The mixture A₁₀B₂ in a one-dimensional trap, with contact forces

Ten bosons A of mass 3 and two bosons B of mass 1 move in ℝ, each with p²/2m + ½mx² (ħ = ω = 1). A pair at distance r has V = 0.5δ(r) for AA, V = −0.5δ(r) for AB and V = 0.5δ(r) for BB. E is the ground-state energy.

Bounds, including those on the pairs' levels, are rounded outwards (lower ones down, upper ones up). The gap and percentages come from the printed numbers.

The total mass is 30 + 2 = 32. Post's identity makes H − 1/2 a sum of pair terms ½wp² + ½kr² + V, with k = mm′/32 and w = (m + m′)²/(32mm′). For gδ(r) the lowest level is η√(wk), where 2Γ(¾ − η/2)/Γ(¼ − η/2) = −γ and γ = g/(w³k)^¼.
pair | number | k | w | √(wk) | γ | η | level ≥
AA | 45 | 9/32 | 1/8 | 0.1875 | 3.266 | 1.2088 | 0.2266
AB | 20 | 3/32 | 1/6 | 0.1250 | −3.4641 | −5.9794 | −0.7475
BB | 1 | 1/32 | 1/8 | 0.06250 | 5.657 | 1.3172 | 0.0823
So E ≥ 0.5 + 45 × 0.2266 − 20 × 0.7475 + 0.0823 = −4.1707.

The internal kinetic energy of A₁₀ and B₂ can be reshared, since any normalized mix of pᵢ − P/N, pⱼ − P′/N′ and two species' relative momentum is conjugate to r, with P and P′ their total momenta. A share s from N bosons of total mass M gives like pairs w = 4s/M, and n unlike pairs √w = Σ√(s(N − 1)²/Mn) + √((M + M′)²/32MM′n). A gives 0.479 (was 15/16) to AA and 0.521 (was 1/16) to AB; B gives 0.993 (was 15/16) to AB and 0.007 (was 1/16) to BB (60 ms to optimize).
pair | w, rounded down | √(wk) | γ | η | level ≥
AA | 0.479 × 2/15 ≥ 0.063866 | 0.13402 | 5.4044 | 1.30962 | 0.1755
AB | [√(0.521 × 27/200) + √(0.993 × 1/40) + √(2/75)]² ≥ 0.34347 | 0.17944 | −2.014005 | −1.97117 | −0.3538
BB | 0.007 × 2 ≥ 0.014000 | 0.02092 | 29.22 | 1.4619 | 0.0305
Now E ≥ 0.5 + 45 × 0.1755 − 20 × 0.3538 + 0.0305 = 1.3520.

From above take exp(−½Σar²), with a = 0.094 for AA, 0.24 for AB and −0.093 for BB. A pair has ⟨r²⟩ = (1/2)R and ⟨δ⟩ = 1/√(πR), where R is its resistance in a network of conductances a. Modes within A have stiffness 10 × 0.094 + 2 × 0.24 = 1.42 and within B have stiffness 10 × 0.24 − 2 × 0.093 = 2.214. Energies are rounded up.
pair | R | (1/4)a(1/m + 1/m′) | (1/4)kR | ⟨V⟩ | all such pairs
AA | 2/1.42 ≈ 1.4085 | 0.0157 | 0.0991 | 0.2377 | 15.8625
AB | (9/10)/1.42 + (1/2)/2.214 + 1/4.800 ≈ 1.068 | 0.0800 | 0.0251 | −0.2729 | −3.3560
BB | 2/2.214 ≈ 0.9033 | −0.0465 | 0.0071 | 0.2969 | 0.2575
With the centre of mass, E ≤ 13.2640.

So 1.3520 ≤ E ≤ 13.2640. The gap 11.9120 is 72% of the trial state's Σ|⟨V⟩| = 16.5, and resharing closed 32% of Post's. Gaussians of the unrounded widths overshoot the reshared levels by totals of 7.7686 for AA, 3.7281 for AB and 0.2774 for BB, leaving 0.1379 for the trial state's extra kinetic energy and rounding. Whether E is above the free 6 stays open.

Changing only AB gives:
V for AB | A's share to AB | Post | reshared | upper
0.5δ(r) | 0.065 | 13.833 | 13.836 | 21.498
−0.25δ(r) | 0.238 | 7.211 | 7.848 | 15.818
−δ(r) | 0.842 | −49.209 | −17.578 | 7.158